Certifying the spin gap of a C₁₂H₈ hydrocarbon with one square, one pentagon and one hexagon in the Hubbard model

The molecule is C₁₂H₈, with the SMILES C=C1C=C2C=C3C=CC3=CC2=C1. Its 12 carbons, numbered in that order, have one π orbital each, and the 14 bonds are 1–2–…–12, 2–12, 4–11 and 6–9. The Hamiltonian is H = −t Σ hᵢⱼ + U Σ nᵢ↑nᵢ↓, where hᵢⱼ = Σσ (c†ᵢσ cⱼσ + h.c.) hops along a bond. Here t = 1 and U = 1, so energies are in units of t.

For 12 π electrons in this finite lattice model, E(S) is the lowest energy with total spin S. Which spin lies lowest, and by how much?

Bounds are rounded outwards (lower ones down, upper ones up). Gaps and percentages come from the rounded numbers.

The Hückel levels are −2.477, −2.067, −1.276, −1.247, −0.414, −0.367, 0.202, 0.445, 1.084, 1.802, 1.901 and 2.414, so 12 free electrons close a shell below a gap of 0.569. Atom by atom, the frontier orbitals are (0.36, 0.13, −0.15, −0.19, 0.27, 0.29, −0.46, −0.46, 0.29, 0.27, −0.19, −0.15) at −0.367 and (0.70, −0.14, −0.33, 0.21, 0.08, −0.23, 0.19, 0.19, −0.23, 0.08, 0.21, −0.33) at 0.202. The odd ring on atoms 2, 3, 4, 11 and 12 puts the graph outside Lieb's theorem. The table has the first four of the seven possible spins.

S | multiplets | free electrons | E(S) ≤ (Lanczos vector)
0 | 226,512 | −15.70 | −12.906
1 | 382,239 | −15.13 | −12.447
2 | 196,625 | −14.27 | −11.853
3 | 44,044 | −11.94 | −9.901

The trial states suggest Δ = E(1) − E(0) ≈ 0.459, but a positive lower bound on Δ needs a lower bound on E(1) above −12.906. We minimize ⟨H⟩ over moments for which ⟨A†B⟩ is a positive semidefinite matrix, and verify the dual solution in interval arithmetic. The sector enters as ⟨A†Z⟩ = 0 for Z = Σnᵢ − 12 and the total Sᶻ − S and S⁺, which annihilate a multiplet's top state. Moments are averaged over the symmetry (3↔12, 4↔11, 5↔10, 6↔9, 7↔8). Rung 0 draws A and B from 1, cᵢσ, nᵢ, nᵢ↑nᵢ↓, cᵢ↑cᵢ↓ and the spins Sᵢ, and each later rung adds a family, all together with adjoints, spin-rotated images and i ↔ j.

rung | added | moments | seconds | E(0) ≥ | E(1) ≥ | Δ ≥ | Δ ≤
0 | – | 261 and 474 | 0.6 | −15.615 | −15.042 | −2.136 | 3.168
1 | nᵢ↓cᵢ↑ on the 12 atoms | 364 and 680 | 0.8 | −13.159 | −12.823 | 0.083 | 0.712
2 | Sᶻᵢcⱼ↑ + S⁻ᵢcⱼ↓ on the 14 bonds | 821 and 1625 | 5.4 | −13.032 | −12.665 | 0.241 | 0.585
3 | c†ⱼ↓cᵢ↑cᵢ↓ on the 14 bonds | 1556 and 3138 | 26 | −13.022 | −12.647 | 0.259 | 0.575
4 | c†ᵢσ cⱼσ′ and cᵢσ cⱼσ′ on the 14 bonds | 2031 and 4410 | 54 | −13.004 | −12.629 | 0.277 | 0.557

Rung 1 is the first to prove Δ > 0, and the last bracket is 61% as wide as the expected gap. For the other spins, rung 1 without the condition on S⁺ gives E(S) ≥ −11.997 for all S ≥ 2. So the ground state is a singlet, and these bounds put every other spin at least 0.277 higher. The differences of each rung's two lower bounds, 0.336, 0.367, 0.375 and 0.375 from rung 1 on, are only estimates. At rung 2, a rotation-invariant mixture with only ⟨S²⟩ ≥ 2 has 821 moments and gives E(1) ≥ −13.032, a loss of 0.367. Keeping Sᶻ = 1 but dropping the condition on S⁺ gives −12.665, with no loss at these digits.

Some uncertified moments at rung 4, beside the symmetry-averaged trial states', are:

moment | S = 0, optimum | S = 0, trial | S = 1, optimum | S = 1, trial
⟨Sᶻ₁⟩ | 0.000 | 0.000 | 0.261 | 0.288
⟨Sᶻ₂⟩ | 0.000 | 0.000 | −0.008 | −0.031
⟨Sᶻ₃⟩ | 0.000 | 0.000 | 0.132 | 0.224
⟨Sᶻ₄⟩ | 0.000 | 0.000 | 0.033 | 0.029
⟨Sᶻ₅⟩ | 0.000 | 0.000 | 0.037 | 0.025
⟨Sᶻ₆⟩ | 0.000 | 0.000 | 0.070 | 0.060
⟨Sᶻ₇⟩ | 0.000 | 0.000 | 0.101 | 0.034
⟨h₁₂⟩ | 1.450 | 1.496 | 1.203 | 1.240
⟨h₂₃⟩ | 0.915 | 0.887 | 1.038 | 1.026
⟨h₃₄⟩ | 1.349 | 1.398 | 1.088 | 0.971
⟨h₄₅⟩ | 1.000 | 0.962 | 1.120 | 1.088
⟨h₄,₁₁⟩ | 0.792 | 0.780 | 0.899 | 1.047
⟨h₅₆⟩ | 1.448 | 1.490 | 1.280 | 1.345
⟨h₆₇⟩ | 0.809 | 0.779 | 0.829 | 0.539
⟨h₆₉⟩ | 0.701 | 0.693 | 0.785 | 1.004
electrons per orbital at −0.414 | 1.888 | 1.965 | 1.485 | 1.040
electrons per orbital at −0.367 | 1.889 | 1.944 | 1.459 | 1.901
electrons per orbital at 0.202 | 0.154 | 0.055 | 0.825 | 0.976
electrons per orbital at 0.445 | 0.075 | 0.041 | 0.230 | 0.087

For other values of U the first rungs give these lower bounds on Δ.

U | E(0) ≤ | E(1) ≤ | difference | rung 1 | rung 2
2 | −10.590 | −10.272 | 0.318 | −0.453 | −0.073
4 | −7.309 | −7.168 | 0.141 | −1.135 | −0.456
8 | −4.214 | −4.164 | 0.050 | −1.252 | −0.510
16 | −2.210 | −2.191 | 0.019 | −0.830 | −0.311